Two-electron density-matrix bounds for NaS at 5 Å, (5e, 7o)

The bond is stretched from 2.48 to 5 Å. H is the Coulomb Hamiltonian of 5 electrons in the 7 natural orbitals of a ²B₂ CASSCF/cc-pVDZ solution, with 11 inner orbitals (7 a₁, 2 b₁, 2 b₂) kept full. This finite model is defined by its integrals in double precision, and its lower bounds say nothing about the continuum.

Orbitals (C2v labels; main atomic weights; outer means beyond the valence shells):
1 (b₁): S 3pπ
2 (a₁): σ; S 3p 60%, S 3s 27%
3 (b₂): S 3pπ
4 (a₁): partly outer σ
5 (b₁): outer S dπ
6 (a₁): outer S d
7 (b₂): outer S dπ

The determinant Φ with occupations |2210000⟩ and unpaired spins up lies at −559.2989 hartree. E is H's lowest doublet eigenvalue, in millihartree (mEh) from there, and −E will be called the correlation energy. How closely does each positivity condition bound E, and what does it forbid?

Energy bounds are rounded outwards (lower ones down, upper ones up). The gaps and percentages that follow come from the printed numbers, and are rounded down where marked ≥.

⟨H⟩ is linear in the one- and two-electron density matrices (the moments), so its minimum under conditions that every state obeys is a lower bound, here certified in interval arithmetic. The minimizing moments are called the optimum. With annihilators a, occupations n = a†a and their total N, ⟨B†B⟩ ≥ 0 for any linear combination B of monomials aa (D), a†a† (Q) or a†a (G). For aaa (T1) or a†aa (T2), the three-electron terms cancel in ⟨B†B + BB†⟩ ≥ 0. With S_z = S = 1/2, the sum rules are ⟨X(N↑ − 3)⟩ = ⟨X(N↓ − 2)⟩ = ⟨XS₊⟩ = 0 for X = 1 or a†a. They fix 3 ↑↑, 6 ↑↓ and 1 ↓↓ electron pairs, and 6, 20 and 10 hole pairs. The 503 distinct moments fill blocks of these sizes.
operators | A₁ | A₂ | B₁ | B₂
D, Q, ΔS_z = 0 | 17 | 8 | 12 | 12
D, Q, ΔS_z = ±1 | 5 | 4 | 6 | 6
G, ΔS_z = 0 | 34 | 16 | 24 | 24
G, ΔS_z = ±1 | 17 | 8 | 12 | 12
T1, ΔS_z = ±1/2 | 39 | 36 | 36 | 36
T1, ΔS_z = ±3/2 | 7 | 12 | 8 | 8
T2, ΔS_z = ±1/2 | 138 | 108 | 122 | 122
T2, ΔS_z = ±3/2 | 39 | 36 | 36 | 36

H couples Φ by V = 107 mEh to a function with occupations |2012000⟩ that lies Δ = 970 above it, so those two alone reach about Δ/2 − √(V² + Δ²/4) = −12. Full CI (124 ²B₂ functions) gives a state Ψ with the leading weights |2210000⟩ 0.971, |2012000⟩ 0.0096, |1111100⟩ 0.0043, |0210020⟩ 0.0029, |2101001⟩ 0.0021, |1110110⟩ 0.0019 and occupations 1.982, 1.965, 0.998, 0.026, 0.013, 0.010, 0.007. Another doublet lies only about 6.6 mEh higher, so an optimum may resemble a mixture of states more than Ψ. Ψ proves E ≤ −43.8175 and is numerically exact, so a lower bound's gap to that is its own slack. Among cheaper upper bounds, CISD (38 functions) gives −43.11, CISDT (87 functions) gives −43.26 and CISDTQ (119 functions) gives −43.8171, with excitations counted by orbital occupations.

In the ladder, Pauli caps each spin orbital at one electron. An eigenvalue is the least value of a condition's mean square over B with coefficients of norm 1, and the last column has those below −10⁻⁵ of the next two conditions, at each optimum.
conditions | E ≥ | gap | gap over −E | seconds | eigenvalues
D | −458 | 414.1825 | 945% | 0.08 | Q −1.4, G −3.0
D+Pauli | −328 | 284.1825 | 649% | 0.09 | Q −0.79, G −1.5
DQ | −160.5 | 116.6825 | 266% | 0.1 | G −0.30, T1 −0.095
DG | −52.38 | 8.5625 | 20% | 0.2 | Q −0.0094, T1 −0.010
DQG | −51.51 | 7.6925 | 18% | 0.2 | T1 −0.0040, T2 −0.0065
DQG+T1 | −47.89 | 4.0725 | 9.3% | 0.3 | T2 −0.0029
DQG+T2 | −43.8850 | 0.0675 | 0.15% | 2.2 | –
DQG+T1+T2 | −43.8850 | 0.0675 | 0.15% | 2.5 | –

D alone lets orbital 2 [σ] hold 2.36 electrons, and Pauli closes 31% of the D gap.

The D+Pauli optimum violates Q, for example on orbitals 1 [S 3pπ] and 2 [σ]. Take B₁ = a†₁↑a†₁↓ and B₂ = a†₂↑a†₂↓.
rounded mean of | Ψ | D+Pauli
B₁†B₁ = (1−n₁↑)(1−n₁↓) = 1 − n₁↑ − n₁↓ + n₁↑n₁↓ | 0.005 | 0.361
B₂†B₂ = (1−n₂↑)(1−n₂↓) = 1 − n₂↑ − n₂↓ + n₂↑n₂↓ | 0.013 | 0.276
B₁†B₂ = a₁↓a₁↑a†₂↑a†₂↓ = a†₂↑a†₂↓a₁↓a₁↑ | 0.003 | −1.048
In the last column the cross term's size exceeds the Cauchy–Schwarz limit √(0.361×0.276) = 0.316. For B = B₁ + B₂, ⟨B†B⟩ = 0.361 + 0.276 − 2×1.048 = −1.459, against 0.024 in Ψ. In all, Q closes 59% of the D+Pauli gap. Imposing this 2×2 block alone gives E ≥ −315, or 7.8% of the gain from Q. All of Q on these 2 orbitals gives E ≥ −310, or 11% of that gain.

The DQ optimum violates G, for example on orbitals 2 [σ], 3 [S 3pπ] and 6 [outer S d]. Take B₁ = a†₃↓a₆↓ and B₂ = a†₂↑a₃↑.
rounded mean of | Ψ | DQ
B₁†B₁ = (1−n₃↓)n₆↓ = n₆↓ − n₃↓n₆↓ | 0.004 | 0.010
B₂†B₂ = (1−n₂↑)n₃↑ = n₃↑ − n₂↑n₃↑ | 0.016 | 0.000
B₁†B₂ = a†₆↓a₃↓a†₂↑a₃↑ = a†₂↑a†₆↓a₃↓a₃↑ | 0.000 | −0.041
In the last column B₂ has a mean square of about zero, which by Cauchy–Schwarz leaves no room for such a cross term. For B = B₁ + B₂, ⟨B†B⟩ = 0.010 + 0.000 − 2×0.041 = −0.072, against 0.020 in Ψ. In all, G closes 93% of the DQ gap. Imposing this 2×2 block alone gives E ≥ −159.2, or 1.2% of the gain from G. All of G on these 3 orbitals gives E ≥ −154.6, or 5.4% of that gain.

The DG optimum violates Q, for example on orbitals 1 [S 3pπ], 2 [σ], 4 [partly outer σ] and 5 [outer S dπ]. Take B₁ = a†₅↑a†₅↓, B₂ = a†₄↑a†₄↓, B₃ = a†₂↑a†₂↓ and B₄ = a†₁↑a†₁↓.
rounded mean of | Ψ | DG
B₁†B₁ = (1−n₅↑)(1−n₅↓) = 1 − n₅↑ − n₅↓ + n₅↑n₅↓ | 0.9899 | 0.9896
B₂†B₂ = (1−n₄↑)(1−n₄↓) = 1 − n₄↑ − n₄↓ + n₄↑n₄↓ | 0.9836 | 0.9812
B₃†B₃ = (1−n₂↑)(1−n₂↓) = 1 − n₂↑ − n₂↓ + n₂↑n₂↓ | 0.0129 | 0.0149
B₄†B₄ = (1−n₁↑)(1−n₁↓) = 1 − n₁↑ − n₁↓ + n₁↑n₁↓ | 0.0050 | 0.0068
B₁†B₂ = a₅↓a₅↑a†₄↑a†₄↓ = a†₄↑a†₄↓a₅↓a₅↑ | 0.0031 | 0.0054
B₁†B₃ = a₅↓a₅↑a†₂↑a†₂↓ = a†₂↑a†₂↓a₅↓a₅↑ | −0.0266 | −0.0403
B₁†B₄ = a₅↓a₅↑a†₁↑a†₁↓ = a†₁↑a†₁↓a₅↓a₅↑ | −0.0427 | −0.0390
B₂†B₃ = a₄↓a₄↑a†₂↑a†₂↓ = a†₂↑a†₂↓a₄↓a₄↑ | −0.0973 | −0.1108
B₂†B₄ = a₄↓a₄↑a†₁↑a†₁↓ = a†₁↑a†₁↓a₄↓a₄↑ | −0.0106 | −0.0158
B₃†B₄ = a₂↓a₂↑a†₁↑a†₁↓ = a†₁↑a†₁↓a₂↓a₂↑ | 0.0029 | −0.0021
For B = B₁ + B₂ + 10B₃ + 7B₄, the last column gives ⟨B†B⟩ = 0.9896 + 0.9812 + 100×0.0149 + 49×0.0068 + 2×0.0054 − 20×0.0403 − 14×0.0390 − 20×0.1108 − 14×0.0158 − 140×0.0021 = −0.2784, against 0.6965 in Ψ. In all, Q closes 10% of the DG gap. Imposing this 4×4 block alone gives E ≥ −52.30, or 9.2% of the gain from Q. All of Q on these 4 orbitals gives E ≥ −52.26, or 14% of that gain.

The DQG optimum violates T1, for example on orbitals 1, 3 [S 3pπ] and 6 [outer S d]. For B = a₆↑a₃↑a₁↑ (braces are anticommutators), {B†, B} = n₁↑n₃↑n₆↑ + (1−n₁↑)(1−n₃↑)(1−n₆↑) = 1 − n₁↑ − n₃↑ − n₆↑ + n₁↑n₃↑ + n₁↑n₆↑ + n₃↑n₆↑ has the mean 0.0008 in Ψ, but −0.0016 in that optimum. In all, T1 closes 47% of the DQG gap. Imposing this inequality alone gives E ≥ −51.35, or 4.4% of the gain from T1. All of T1 on these 3 orbitals gives E ≥ −51.35, or 4.4% of that gain.

The DQG optimum violates T2, for example on orbitals 1 [S 3pπ], 2 [σ], 4 [partly outer σ], 5 [outer S dπ] and 6 [outer S d]. Take B₁ = a†₁↓a₅↑a₄↑ and B₂ = a†₆↓a₄↑a₂↑.
rounded mean of | Ψ | DQG
{B₁†, B₁} = (1−n₁↓)n₄↑n₅↑ + n₁↓(1−n₄↑)(1−n₅↑) = n₁↓ − n₁↓n₄↑ − n₁↓n₅↑ + n₄↑n₅↑ | 0.9770 | 0.7528
{B₂†, B₂} = n₂↑n₄↑(1−n₆↓) + (1−n₂↑)(1−n₄↑)n₆↓ | 0.0010 | −0.0003
{B₁†, B₂} = −[n₄↑ + (1−n₄↑)]a†₅↑a†₆↓a₂↑a₁↓ = −a†₅↑a†₆↓a₂↑a₁↓ | 0.0229 | 0.0235
The last column's −0.0003 for B₂ is already impossible, and the cross term makes it worse. For B = B₁ − 19B₂, ⟨B†B + BB†⟩ = 0.7528 − 361×0.0003 − 38×0.0235 = −0.2485, against 0.4678 in Ψ. In all, T2 closes 99.1% of the DQG gap. Imposing this 2×2 block alone gives E ≥ −51.49, or 0.3% of the gain from T2. All of T2 on these 5 orbitals gives E ≥ −48.57, or 39% of that gain.

The DQG+T1 optimum violates T2, for example on orbitals 2 [σ] and 6 [outer S d]. For B = a†₆↓a₆↑a₂↓, {B†, B} = n₂↓n₆↑(1−n₆↓) + (1−n₂↓)(1−n₆↑)n₆↓ = n₆↓ + n₂↓n₆↑ − n₂↓n₆↓ − n₆↑n₆↓ has the mean 0.0012 in Ψ, but −0.0007 in that optimum. In all, T2 closes 98% of the DQG+T1 gap. Imposing this inequality alone gives E ≥ −47.87, or 0.5% of the gain from T2. All of T2 on these 2 orbitals gives E ≥ −47.79, or 2.5% of that gain.

The optima's moments, here and above, are uncertified. In this selection, n with no arrow counts both spins, and S is an orbital's spin.
rounded mean of | Ψ | DQG+T1+T2 | DQG+T1 | DQG | DQ
n₁ | 1.982 | 1.981 | 1.802 | 1.754 | 1.586
n₂ | 1.965 | 1.964 | 1.960 | 1.960 | 1.911
n₃ | 0.998 | 0.999 | 1.173 | 1.217 | 1.286
n₄ | 0.026 | 0.026 | 0.032 | 0.032 | 0.075
n₅ | 0.013 | 0.013 | 0.013 | 0.014 | 0.061
n₆ | 0.010 | 0.010 | 0.010 | 0.012 | 0.031
n₇ | 0.007 | 0.007 | 0.009 | 0.010 | 0.051
a†₄↑a†₄↓a₂↓a₂↑ | −0.097 | −0.097 | −0.102 | −0.107 | −0.188
a†₆↑a†₆↓a₁↓a₁↑ | −0.054 | −0.054 | −0.052 | −0.051 | −0.090
a†₅↑a†₅↓a₁↓a₁↑ | −0.043 | −0.043 | −0.044 | −0.039 | −0.119
S₂·S₄ | −0.004 | −0.004 | −0.003 | −0.003 | 0.000

So −43.8850 ≤ E ≤ −43.8175. CISD provably holds at least 43.11/51.51 ≥ 83.6% of the correlation energy by DQG, and 43.11/43.8850 ≥ 98.2% by DQG+T1+T2.